Where are the electrons of At³⁴⁺?

At³⁴⁺ (antimony-like astatine) has 51 electrons and a fixed nucleus, with H = Σᵢ(−½∇ᵢ² − 85/rᵢ) + W (continuum, nonrelativistic, atomic units), where W sums 1/rᵢⱼ over 1275 pairs. Let n count the electrons within R of the nucleus. Bound ⟨n⟩ in an exact ground state, of energy E, for R = 0.024, 0.081, 0.23, 0.47 and 0.61 bohr.

Bounds are rounded outwards (lower ones down, upper ones up). The gap and percentages come from the printed numbers.

The Hartree–Fock determinant [Kr] 4d¹⁰ 4f⁵ ⁶H° gives E ≤ −20655. So for any number t, a lower bound L on H + tn gives, in the ground state, t⟨n⟩ ≥ L − E ≥ L + 20655. Smearing the 51 electrons to Gaussians of width s lowers their repulsion, and their difference from a screening charge (charges q shaped like exp(−r²/a²)) has a positive Coulomb energy. Dropping that square gives Onsager's inequality W ≥ Σᵢu(rᵢ) − D, with u(r) = maxₛ[Σq erf(r/√(a² + s²))/r − 1/(√(2π)s)] and D = ΣΣqq′/√(π(a² + a′²)). That leaves independent electrons, whose lowest levels we add up. At t = 0, (q, a) = (1.6, 0.017), (5.7, 0.048), (15.3, 0.12), (28, 0.31) gives D ≤ 5499.81 (the unrounded sum of self-energies near 60.1, 270, 778, 1009 and cross terms near 202, 228, 163, 761, 574, 1454). At a few radii, with one term for each Gaussian and the smeared electron's self-energy last, adding the terms as rounded:

r | best s | u(r) | screened charge 85 − ru
0.01 | 0.012 | 81 + 128 + 143 + 102 − 33 = 421 | 80.8
0.02 | 0.015 | 63 + 121 + 141 + 102 − 27 = 400 | 77.0
0.05 | 0.024 | 31.5 + 92.6 + 133.6 + 100.7 − 16.6 = 341.8 | 67.9
0.1 | 0.038 | 16.0 + 55.8 + 113.0 + 97.8 − 10.5 = 272.1 | 57.8
0.2 | 0.065 | 8.0 + 28.5 + 73.6 + 87.9 − 6.1 = 191.9 | 46.6
0.5 | 0.16 | 3.20 + 11.40 + 30.59 + 53.61 − 2.49 = 96.31 | 36.8
1 | 0.40 | 1.60 + 5.70 + 15.29 + 27.85 − 1.00 = 49.44 | 35.6

Lower bounds on the filled levels of −½∇² − 85/r + u are 1s² −3207.86, 2s² −591.26, 2p⁶ −573.90, 3s² −181.02, 3p⁶ −172.45, 3d¹⁰ −156.07, 4s² −74.53, 4p⁶ −70.56, 4d¹⁰ −63.17, 4f⁵ −53.35, so E ≥ −15469.95 − 5499.81 ≥ −20970. That gap, 315 or 1.5% of the upper bound's size, gets divided by t, so t can't be small, while a large t distorts the atom.

The term tn is a barrier of radius R for t > 0, which bounds the count from below, and a well for t < 0, which bounds it from above. The screening is refitted each time. The table has the best t tried from a round series, and, if that gives information, a smaller and a larger one (or two smaller ones for the well at R = 0.47, where the deepest tried was best).

R | t | L | count
0.024 | 700 | −19608 | ≥ 1.4
0.024 | 1500 | −18214 | ≥ 1.6
0.024 | 3000 | −16156 | ≥ 1.4
0.024 | −700 | −22479 | ≤ 2.7
0.024 | −1500 | −24419 | ≤ 2.6
0.024 | −3000 | −28965 | ≤ 2.8
0.081 | 150 | −19535 | ≥ 7.4
0.081 | 300 | −18245 | ≥ 8.0
0.081 | 700 | −15758 | ≥ 6.9
0.081 | −150 | −22562 | ≤ 12.8
0.081 | −300 | −24342 | ≤ 12.3
0.081 | −700 | −30149 | ≤ 13.6
0.23 | 50 | −19595 | ≥ 21.2
0.23 | 100 | −18323 | ≥ 23.3
0.23 | 200 | −16443 | ≥ 21.0
0.23 | −30 | −21844 | ≤ 39.7
0.23 | −70 | −23095 | ≤ 34.9
0.23 | −150 | −26071 | ≤ 36.2
0.47 | 20 | −20077 | ≥ 28.9
0.47 | 50 | −18930 | ≥ 34.5
0.47 | 100 | −17388 | ≥ 32.6
0.47 | −200 | −30932 | ≤ 51.4 (no information)
0.47 | −500 | −46173 | ≤ 51.1 (no information)
0.47 | −1000 | −71638 | ≤ 50.99
0.61 | 20 | −19980 | ≥ 33.7
0.61 | 50 | −18690 | ≥ 39.3
0.61 | 100 | −17133 | ≥ 35.2
0.61 | −700 | −56613 | ≤ 51.4 (no information)

For the barrier of height 1500 and radius 0.024, (q, a) = (1.4, 0.019), (5.5, 0.053), (15.7, 0.12), (28.2, 0.32) gives D ≤ 5321.25 and, per electron, the lower bounds 1s² −2176.47, 2p⁶ −530.16, 2s² −509.92, 3s² −164.10, 3p⁶ −162.07, 3d¹⁰ −158.57, 4s² −69.51, 4p⁶ −67.41, 4d¹⁰ −63.83, 4f⁵ −54.05, so H + tn ≥ −12892.09 − 5321.25 ≥ −18214. Hence ⟨n⟩ ≥ (−18214 + 20655)/1500 ≥ 1.6.

For the well of depth 1500 and radius 0.024, (q, a) = (1.9, 0.016), (5.8, 0.042), (16, 0.12), (27.1, 0.31) gives D ≤ 5815.35 and, per electron, the lower bounds 1s² −4390.10, 2p⁶ −667.42, 2s² −640.67, 3p⁶ −192.25, 3s² −190.09, 3d¹⁰ −151.66, 4s² −76.87, 4p⁶ −75.95, 4d¹⁰ −61.75, 4f⁵ −52.00, so H + tn ≥ −18603.28 − 5815.35 ≥ −24419. Hence ⟨n⟩ ≤ (−24419 + 20655)/(−1500) ≤ 2.6.

Taking the best rows, and that the count lies between 0 and 51:

R | subshells with ⟨r⟩ < R | determinant's count | certified count | enclosed charge 85 − ⟨n⟩
0.024 | 1s | 2.0 | 1.6 to 2.6 | 82.4 to 83.4
0.081 | 1s 2s 2p | 9.9 | 8.0 to 12.3 | 72.7 to 77.0
0.23 | 1s 2s 2p 3s 3p 3d | 28.2 | 23.3 to 34.9 | 50.1 to 61.7
0.47 | 1s 2s 2p 3s 3p 3d 4s 4p 4d 4f | 46.0 | 34.5 to 50.99 | 34.01 to 50.5
0.61 | 1s 2s 2p 3s 3p 3d 4s 4p 4d 4f | 49.9 | 39.3 to 51.0 | 34.0 to 45.7

The intervals span 50%, 43%, 41%, 36% and 23% of the determinant's counts. On average at most 11.7 electrons lie beyond 0.61 bohr.